How much charge puts KF²⁷⁺'s 1sσ level at −312.5?

An electron in ℝ³ has H = −½Δ − λ(19/r_A + 9/r_B) in atomic units, with A and B fixed 0.04 apart. 1sσ is the lowest level with axial angular momentum 0. We enclose the coupling λ at which its energy is −312.5.

Bounds are rounded outwards (lower ones down, upper ones up), and the denominator ⟨P·WP⟩ is rounded down. Gaps come from the printed bounds.

Put ξ = (r_A+r_B)/0.04, η = (r_B−r_A)/0.04 and ψ = e^(−0.5ξ)P(ξ,η). Times 2r_Ar_B, the equation becomes LP = λWP, with W = 1.12ξ + 0.4η ≥ 0.72 and
LP = −(ξ²−1)(P_ξξ − P_ξ) − 2ξ(P_ξ − 0.5P) − (1−η²)(P_ηη − 0.25P) + 2ηP_η.
L is symmetric for the weight e^(−ξ), under which ξ and η are independent, with ⟨ξ⟩ = 2, ⟨ξ²⟩ = 5, ⟨ξ³⟩ = 16, ⟨ξ⁴⟩ = 65, ⟨η²⟩ = 1/3, ⟨η⁴⟩ = 1/5, ⟨η⁶⟩ = 1/7 and ⟨η⁸⟩ = 1/9.

λ is the lowest eigenvalue of this problem, and Temple's bound needs a floor ρ under the second. The values of 1/λ are the eigenvalues of the attraction relative to −½Δ + 312.5. For one charge Z they are (1/25)Z times 1 (once), 1/2, 1/3, …, from hydrogen's levels at m = 0. By Weyl's inequality, the sum's second is at most A's second plus B's first. So 1/λ₂ ≤ (19/25)(1/2) + (9/25)(1), and ρ = 50/37 will do. Adding the two top ones already gives λ ≥ 25/28.

L acts as
L(1) = 0.25 + ξ − 0.25η²,
L(η) = 2.25η + ξη − 0.25η³,
L(η²) = −2 + 6.25η² + ξη² − 0.25η⁴,
L(ξ) = −1 − 1.75ξ + 2ξ² − 0.25ξη²,
so P = 54 + ξ + 11η + 3η² has LP = 6.5 + 52.25ξ + 24.75η + 2ξ² + 11ξη + 5.25η² + 2.75ξη² − 2.75η³ − 0.75η⁴ and WP = 60.48ξ + 21.6η + 1.12ξ² + 12.72ξη + 4.4η² + 3.36ξη² + 1.2η³.
Then ⟨P·LP⟩/⟨P·WP⟩ ≈ 7325.929/7671.605, the mean, is between 0.95494 and 0.95495, so λ ≤ 0.95495. The residual f = LP − 0.95WP is
6.5 − 5.206ξ + 4.23η + 0.936ξ² − 1.084ξη + 1.07η² − 0.442ξη² − 3.89η³ − 0.75η⁴.
Averaged over η, f² is about 46.543 − 73.210ξ + 41.622ξ² − 10.021ξ³ + 0.87610ξ⁴, and its exact coefficients give ⟨f²⟩ ≤ 4.84. The variance is at most ⟨f²/W⟩/⟨P·WP⟩, and W ≥ 0.72 puts that under 4.84/(0.72×7671.605) ≤ 0.000877. Temple's bound, mean − variance/(ρ − mean), is λ ≥ 0.95494 − 0.000877/(50/37 − 0.95495) ≥ 0.9527.

Goerisch's device recovers what W ≥ 0.72 wastes: for any polynomial w, ⟨f²/W⟩ ≤ 2⟨fw⟩ − ⟨Ww²⟩ + ⟨(f−Ww)²⟩/0.72. From 6.73 at w = 0, the best w of degrees (0,1) in ξ and η gives 5.90 (λ ≥ 0.95299), (1,2) gives 4.04 (λ ≥ 0.95361), (1,4) gives 3.78 (λ ≥ 0.95369), (2,6) gives 2.25 (λ ≥ 0.95420) and (4,8) gives 1.61 (λ ≥ 0.95441).

At w = 0, dropping any term but the 54 from 54 + ξ + 11η + 3η² leaves [0.881, 0.967] without 11η, [0.939, 0.956] without 3η² and [0.9464, 0.9555] without ξ.

Lehmann's method maximizes Temple's bound over all P of given degrees in ξ and η, still with ρ = 50/37. The small w has the same degrees as P, and the large w, which the gap refers to, one more in ξ and two more in η. Each row raises whichever degree turns out to help more.
degrees | λ ≥ (small w) | λ ≥ (large w) | λ ≤ | gap/λ | time
(0,0) | 0.873 | 0.925 | 0.968 | 4.5% | 3 ms
(0,1) | 0.9369 | 0.9473 | 0.9562 | 0.93% | 5 ms
(0,2) | 0.9497 | 0.9525 | 0.9555 | 0.31% | 7 ms
(1,2) | 0.95375 | 0.95429 | 0.95493 | 0.067% | 20 ms
(2,2) | 0.95446 | 0.95466 | 0.95488 | 0.023% | 50 ms
(3,2) | 0.95464 | 0.95476 | 0.95488 | 0.013% | 70 ms
(3,3) | 0.954787 | 0.954821 | 0.954869 | 0.0050% | 0.1 s
(4,3) | 0.954838 | 0.954850 | 0.954868 | 0.0019% | 0.2 s
(5,3) | 0.9548550 | 0.9548599 | 0.9548669 | 0.00073% | 0.2 s

By scaling, charges 19 and 9 at the distance 0.04λ have the energy (−312.5)/λ². By the virial theorem, distance times energy falls as they part, so KF²⁷⁺ at 0.04 has 1sσ below (−312.5)/0.954867 ≤ −327.2.